Density-matrix bounds for HNO⁻ as the N–O bond stretches, (7e, 6o)

The model geometry is Cs, with these bond lengths in Å: N–O 1.30; N–H 1.09. Angle: H–N–O 107°. From there N–O is set to r = 1.1, 1.3, 1.6, 1.9, 2.2, 2.6 and 3.3 Å, the pieces moving rigidly. At each point H is the Coulomb Hamiltonian of 7 electrons in the 6 natural orbitals of a ²A″ CASSCF/cc-pVDZ solution, with 5 inner orbitals (5 a′) kept full. This finite model is defined by its integrals in double precision, and its lower bounds say nothing about the continuum.

Orbitals at 1.3 Å (Cs labels; main atomic weights):
1 (a″): π(N–O); O 2p 58%, N 2p 42%
2 (a′): σ(N–H); N 2p 52%, H 1s 39%
3 (a′): σ(N–O); O 2p 50%, N 2p 41%
4 (a″): π*(N–O); N 2p 57%, O 2p 41%
5 (a′): σ*(N–O); N 2p 31%, O 2p 31%, N 2s 18%
6 (a′): σ*(N–H); N 2p 46%, H 1s 40%

E(r) is H's lowest doublet eigenvalue, in millihartree (mEh) from −129.755 hartree. The correlation energy will mean its depth below Φ, the high-spin determinant of these orbitals with most weight in that state. How do the lower bounds hold up along this path, and what do they prove about its shape?

Energy bounds are rounded outwards (lower ones down, upper ones up). The gaps and percentages that follow come from the printed numbers.

⟨H⟩ is linear in the one- and two-electron density matrices (the moments), so its minimum under conditions that every state obeys is a lower bound, here certified in interval arithmetic. The minimizing moments are called the optimum. With annihilators a, occupations n = a†a and their total N, ⟨B†B⟩ ≥ 0 for any linear combination B of monomials aa (D), a†a† (Q) or a†a (G). For aaa (T1) or a†aa (T2), the three-electron terms cancel in ⟨B†B + BB†⟩ ≥ 0. With S_z = S = 1/2, the sum rules are ⟨X(N↑ − 4)⟩ = ⟨X(N↓ − 3)⟩ = ⟨XS₊⟩ = 0 for X = 1 or a†a.

Full CI gives the trial state Ψ (²A″), which is numerically exact, so the gaps below are the lower bounds' own slack.
r | natural occupations | weight of Φ | correlation energy | E ≤
1.1 Å | 1.99 1.99 1.97 1.01 0.03 0.01 | 0.97 | 54.1 | 3.011
1.3 Å | 1.98 1.97 1.96 1.02 0.04 0.03 | 0.96 | 75.4 | −75.582
1.6 Å | 1.97 1.96 1.91 1.04 0.09 0.03 | 0.92 | 112 | −52.049
1.9 Å | 1.97 1.94 1.82 1.06 0.19 0.03 | 0.86 | 139 | −4.806
2.2 Å | 1.97 1.96 1.65 1.02 0.35 0.04 | 0.77 | 148 | 28.059
2.6 Å | 2.00 1.96 1.37 1.00 0.63 0.04 | 0.59 | 198 | 47.14
3.3 Å | 2.00 1.97 1.06 1.00 0.94 0.03 | 0.40 | 300 | 54.7
At 2.6 Å and 3.3 Å, Φ is a poor reference. It may lie well above the Hartree–Fock determinant, which would make the relative gaps there look smaller.

Lower bounds, with each gap as a share of the correlation energy:
r | DQ | DQG | DQG+T1 | DQG+T1+T2
1.1 Å | −115.3 (219%) | 0.97 (3.8%) | 2.561 (0.83%) | 2.957 (0.10%)
1.3 Å | −254.2 (237%) | −78.86 (4.3%) | −76.839 (1.7%) | −75.750 (0.22%)
1.6 Å | −350 (266%) | −59.79 (6.9%) | −55.76 (3.3%) | −52.577 (0.47%)
1.9 Å | −410 (292%) | −19.48 (11%) | −10.50 (4.1%) | −5.530 (0.52%)
2.2 Å | −428 (308%) | 10.75 (12%) | 20.21 (5.3%) | 26.534 (1.0%)
2.6 Å | −470 (261%) | 21.7 (13%) | 29.47 (8.9%) | 36.58 (5.3%)
3.3 Å | −543 (199%) | 18.5 (12%) | 27.2 (9.2%) | 33.7 (7.0%)
mean seconds | 0.2 | 0.3 | 0.6 | 3.3

Next is the DQG optimum, uncertified. An eigenvalue is the least value of a condition's mean square over B with coefficients of norm 1 (– if above −10⁻⁵). At 2.6 Å and 3.3 Å another doublet is so close that the optimum may resemble a mixture of states.
r | DQG gap | largest difference from Ψ's occupations | T1 eigenvalue | T2 eigenvalue | gap closed by T1
1.1 Å | 2.041 | 0.0018 | −0.0019 | −0.0027 | 78%
1.3 Å | 3.278 | 0.0039 | −0.0036 | −0.0050 | 62%
1.6 Å | 7.741 | 0.018 | −0.0093 | −0.010 | 52%
1.9 Å | 14.674 | 0.051 | −0.025 | −0.028 | 61%
2.2 Å | 17.309 | 0.12 | −0.045 | −0.052 | 55%
2.6 Å | 25.44 | 0.56 | −0.039 | −0.052 | 31%
3.3 Å | 36.2 | 0.63 | −0.045 | −0.048 | 24%

At 1.3 Å, Ψ has the leading weights |222100⟩ 0.958, |121210⟩ 0.011, |202102⟩ 0.0050 (digits are occupations of that point's natural orbitals, in order). The DQG optimum violates T1, for example on orbitals 1 [π(N–O)], 2 [σ(N–H)] and 4 [π*(N–O)]. For B = a₄↓a₂↓a₁↓ (braces are anticommutators), {B†, B} = n₁↓n₂↓n₄↓ + (1−n₁↓)(1−n₂↓)(1−n₄↓) = 1 − n₁↓ − n₂↓ − n₄↓ + n₁↓n₂↓ + n₁↓n₄↓ + n₂↓n₄↓ has the mean 0.0003 in Ψ, but −0.0015 in that optimum. Alone, this inequality gives E ≥ −78.83, closing 0.9% of the gap.

That optimum also violates T2, for example on orbitals 1 [π(N–O)], 3 [σ(N–O)], 4 [π*(N–O)], 5 [σ*(N–O)] and 6 [σ*(N–H)]. Take B₁ = a†₄↓a₆↓a₅↓ and B₂ = a†₁↓a₆↓a₃↓.
rounded mean of | Ψ | DQG
{B₁†, B₁} = (1−n₄↓)n₅↓n₆↓ + n₄↓(1−n₅↓)(1−n₆↓) = n₄↓ − n₄↓n₅↓ − n₄↓n₆↓ + n₅↓n₆↓ | 0.0112 | 0.0113
{B₂†, B₂} = (1−n₁↓)n₃↓n₆↓ + n₁↓(1−n₃↓)(1−n₆↓) | 0.0066 | 0.0035
{B₁†, B₂} = [n₆↓ + (1−n₆↓)]a†₁↓a†₅↓a₄↓a₃↓ = a†₁↓a†₅↓a₄↓a₃↓ | −0.0076 | −0.0078
In the last column the cross term's size exceeds the Cauchy–Schwarz limit √(0.0113×0.0035) = 0.0063. For B = B₁ + 2B₂, ⟨B†B + BB†⟩ = 0.0113 + 4×0.0035 − 4×0.0078 = −0.0059, against 0.0072 in Ψ. Alone, this 2×2 block gives E ≥ −78.84, closing 0.6% of the gap.

At 3.3 Å, where the DQG gap is largest in mEh, Ψ has the leading weights |222100⟩ 0.399, |220120⟩ 0.337, |221110⟩ 0.243. The DQG optimum violates T2, for example on orbitals 1 [O 2pπ], 3 [σ(N–O)], 4 [N 2pπ] and 5 [σ*(N–O)]. Take B₁ = a†₄↑a₅↓a₁↓ and B₂ = a†₄↑a₃↓a₁↓.
rounded mean of | Ψ | DQG
{B₁†, B₁} = n₁↓(1−n₄↑)n₅↓ + (1−n₁↓)n₄↑(1−n₅↓) = n₄↑ − n₁↓n₄↑ + n₁↓n₅↓ − n₄↑n₅↓ | 0.001 | 0.067
{B₂†, B₂} = n₁↓n₃↓(1−n₄↑) + (1−n₁↓)(1−n₃↓)n₄↑ | 0.001 | 0.061
{B₁†, B₂} = [n₁↓(1−n₄↑) − (1−n₁↓)n₄↑]a†₅↓a₃↓ = (n₁↓ − n₄↑)a†₅↓a₃↓ | 0.000 | 0.104
In the last column the cross term's size exceeds the Cauchy–Schwarz limit √(0.067×0.061) = 0.064. For B = B₁ − B₂, ⟨B†B + BB†⟩ = 0.067 + 0.061 − 2×0.104 = −0.080, against 0.002 in Ψ. Alone, this 2×2 block gives E ≥ 19.4, closing 2.5% of the gap.

That optimum also violates T1, for example on orbitals 3 [σ(N–O)], 4 [N 2pπ] and 5 [σ*(N–O)]. Take B₁ = a₄↓a₄↑a₃↓ and B₂ = a₅↓a₄↓a₄↑.
rounded mean of | Ψ | DQG
{B₁†, B₁} = n₃↓n₄↑n₄↓ + (1−n₃↓)(1−n₄↑)(1−n₄↓) = 1 − n₃↓ − n₄↑ − n₄↓ + n₃↓n₄↑ + n₃↓n₄↓ + n₄↑n₄↓ | 0.000 | 0.068
{B₂†, B₂} = n₄↑n₄↓n₅↓ + (1−n₄↑)(1−n₄↓)(1−n₅↓) | 0.000 | 0.065
{B₁†, B₂} = [n₄↑n₄↓ − (1−n₄↑)(1−n₄↓)]a†₃↓a₅↓ = −(1 − n₄↑ − n₄↓)a†₃↓a₅↓ | 0.000 | −0.105
In the last column the cross term's size exceeds the Cauchy–Schwarz limit √(0.068×0.065) = 0.066. For B = B₁ + B₂, ⟨B†B + BB†⟩ = 0.068 + 0.065 − 2×0.105 = −0.077, against 0.000 in Ψ. Alone, this 2×2 block gives E ≥ 19.1, closing 1.7% of the gap.

One point's lower bound and another's upper bound enclose E(3.3 Å) − E(1.3 Å), which the trial energies put at 130.282.
conditions | at least | at most | width over that
DQG | 18.5 − (−75.582) = 94.082 | 54.7 − (−78.86) = 133.56 | 30%
DQG+T1 | 27.2 − (−75.582) = 102.782 | 54.7 − (−76.839) = 131.539 | 22%
DQG+T1+T2 | 33.7 − (−75.582) = 109.282 | 54.7 − (−75.750) = 130.45 | 16%
DQG proves that 1.3 Å is the lowest of these points in this orbital space, whereas DQ cannot rule out 1.1 Å, 1.6 Å, 1.9 Å, 2.2 Å, 2.6 Å or 3.3 Å.